Weighted cluster bounds for the Hubbard model on the rectangular lattice at n = 1

Spin-½ electrons move on an infinite two-dimensional lattice. The bond vectors, in the lattice basis, are of two types:
  α (chains): (1,0), with t = 1
  β (between chains): (0,1), with t = 0.3
Each site has four bonds.

  H = −Σ_bonds t T_ij + Σ_sites (U/2) q_i²,

with T_ij = Σ_σ (c†_iσ c_jσ + h.c.) and q_i = n_i − 1. Here U = 1. There is n = 1 electron per site, and e is the ground-state energy per site. How well do clusters of 2 to 8 sites, and stars, bound e from below?

Bounds are rounded outwards (lower ones down, upper ones up), and levels are rounded down unless marked “about”. Unless stated otherwise, gaps and percentages come from the printed numbers.

Single bonds. Sharing each site's terms equally among its bonds writes H as a sum of two-site operators h.
  α, 1 per cell: h = −T_12 + 0.125(q_1² + q_2²). Its covalent and even ionic singlets form [[0, −2], [−2, 0.25]]. With N = 0 to 4 electrons the lowest levels are 0.25, −0.875, 0.125 − 0.125√257 ≥ −1.8790, −0.875 and 0.25.
  β, 1 per cell: h = −0.3 T_12 + 0.125(q_1² + q_2²). Its covalent and even ionic singlets form [[0, −0.6], [−0.6, 0.25]]. The levels are 0.25, −0.175, 0.125 − 0.025√601 ≥ −0.4879, −0.175 and 0.25.
The minima add, so e ≥ −1.879 − 0.4879 = −2.3669.

Stars. Give each site its own terms and half of each of its bonds. Its neighbours then enter through a single orbital 2, with hopping ½√(Σt²).
  Σt² = 2 × 1² + 2 × 0.3², so h = −√0.545 T_12 + 0.5 q_1², with lowest levels 0.5, 0.25 − 0.45√3 ≥ −0.5295, 0.25 − 0.05√897 ≥ −1.2475, 0.25 − 0.45√3 ≥ −0.5295 and 0.5 for N = 0 to 4.
So e ≥ −1.2475.

Upper bounds come from trial states. Uncorrelated sites, filled at random so as to minimize just the on-site terms, have energy 0. A Hartree–Fock state with no appreciable local spins and about equal densities on all sites gives e ≤ −1.0519. Separate strips holding 3/4 of the bonds, in matrix-product states of bond dimension 120, give e ≤ −1.0457. A gap is the distance from a lower bound to −1.0519, relative to the energy 1.0519 gained over the uncorrelated sites.

Anderson's clusters. Averaging a ground state over the lattice's symmetries keeps its energy and gives equivalent terms equal means. So if a cluster operator h has the same total coefficient, for each type of term, as one cell of H, then e = ⟨h⟩, which is at least the lowest level λ of h over all sectors of particle number and Sᶻ. Particle–hole symmetry makes a chemical potential unnecessary. A cluster's means refer to the lowest state of h, or to a mixture if there are several. The table gives the lower bound on e when each total is shared equally, and when the shares are optimized. Sites are named by position, so 10 is the site at (1,0).
row | sites | shape | bonds | largest sector | equal weights | optimized | gap | seconds
(a) | 00 01 10 | path | 1α 1β | 9 | −1.9168 | −1.8523 | 76% | <0.1
(b) | 00 01 10 11 | 4-ring | 2α 2β | 36 | −1.7660 | −1.7660 | 68% | <0.1
(c) | 01 10 11 21 | star | 2α 1β | 36 | −1.3797 | −1.3065 | 24% | <0.1
(d) | 00 01 10 11 20 | 4-ring, one dangling site | 3α 2β | 100 | −1.4348 | −1.3026 | 24% | 0.2
(e) | 01 10 11 12 21 | star | 2α 2β | 100 | −1.3524 | −1.2475 | 19% | <0.1
(f) | 00 01 10 11 20 21 | two 4-rings | 4α 3β | 400 | −1.3803 | −1.3001 | 24% | 0.2
(g) | 01 02 10 11 12 21 | 4-ring, two dangling sites | 3α 3β | 400 | −1.4669 | −1.2475 | 19% | 0.6
(h) | 00 01 10 11 20 21 30 | two 4-rings, one dangling site | 5α 3β | 1225 | −1.3096 | −1.2434 | 18% | 1
(i) | 00 01 02 10 11 12 21 | two 4-rings, one dangling site | 4α 4β | 1225 | −1.5134 | −1.2475 | 19% | 2
(j) | 00 01 10 11 20 21 30 31 | three 4-rings | 6α 4β | 4900 | −1.2624 | −1.1923 | 13% | 3
(k) | 01 10 11 12 20 21 22 31 | two 4-rings, two dangling sites | 5α 4β | 4900 | −1.5009 | −1.2427 | 18% | 6
With equal weights (d), (f), (g), (i) and (k) each lose to some smaller cluster. Optimized, (e) with 5 sites beats every equal-weight row. At equal size, optimized (c) beats (b), (e) beats (d) and (g) beats (f) despite having fewer bonds.

Number the sites as listed, from 1. Row (a) has bonds α 13, β 12. Its optimized weights round to
  h = −T_13 − 0.3 T_12 + 0.33 q_1² + 0.17 q_3².
With 0, 1, 2, … electrons the lowest levels are about 0.50, −0.79, −1.852, −1.853, −1.852, −0.79, 0.50. The proved minimum gives e ≥ −1.8528. A separate certificate, not shown, has less rounded coefficients, and its own minimum over all particle numbers gives −1.8523.

Row (d) has bonds α 13 24 35, β 12 34. Its optimized weights round to
  h = −0.5 T_13 − 0.03 T_24 − 0.47 T_35 − 0.03 T_12 − 0.27 T_34 + 0.01 q_2² + 0.44 q_3² + 0.05 q_5².
The levels are about 0.50, −0.50, −1.23, −1.271, −1.302, −1.303, −1.302, −1.271, −1.23, −0.50, 0.50. The proved minimum gives e ≥ −1.3029. A separate certificate with less rounded coefficients gives −1.3026.

Row (e) has bonds α 13 35, β 23 34. Its optimized weights round to
  h = −(T_13 + T_35)/2 − 0.3(T_23 + T_34)/2 + 0.5 q_3².
The levels are about 0.50, −0.53, −1.247, −1.247, −1.247, −1.247, −1.247, −1.247, −1.247, −0.53, 0.50. The proved minimum gives e ≥ −1.2475.

Row (j) has bonds α 13 24 35 46 57 68, β 12 34 56 78. In its certificate, h is the sum over rows of the coefficient times the average of the operators.
operators | equal share | mean at equal shares (uncertified) | optimized coefficient, rounded
T_ij on α bonds, total −1:
  T_13, T_24, T_57, T_68 | 2/3 | 1.74 | −0.53
  T_35, T_46 | 1/3 | 0.90 | −0.47
T_ij on β bonds, total −0.3:
  T_12, T_78 | 1/2 | 0.03 | −0.1
  T_34, T_56 | 1/2 | 0.02 | −0.2
q_i², total 0.5:
  q_1², q_2², q_7², q_8² | 1/2 | 0.40 | −0.01
  q_3², q_4², q_5², q_6² | 1/2 | 0.43 | 0.51
The levels are about 0.50, −0.001, −0.46, −0.72, −0.95, −1.07, −1.190, −1.192, −1.193, −1.192, −1.190, −1.07, −0.95, −0.72, −0.46, −0.001, 0.50. The proved minimum gives e ≥ −1.1931. A separate certificate with less rounded coefficients gives −1.1923. Equal weights let ⟨T_13⟩ exceed ⟨T_35⟩ by 0.84, and the optimum brings both to about 1.35.

Reweighting (j) gains 0.0701, or 33% of its gap at equal weights. By the unrounded bounds of separate runs, reweighting only T_ij gives 70% of that gain and only q_i² gives 4%.

The gap 0.1404 of (j) splits among the terms of H by the difference of their uncertified means:
term | coefficient per site | mean in the bound | in the best trial state | part of the gap
T_ij on α bonds | −1 | 1.3450 | 1.2448 | 0.100
T_ij on β bonds | −0.3 | 0.1963 | 0.1905 | 0.002
q_i² | 0.5 | 0.4234 | 0.5000 | 0.038

Result: −1.1923 ≤ e ≤ −1.0519, a gap of 13%. The lower bound comes from the separate certificate for row (j).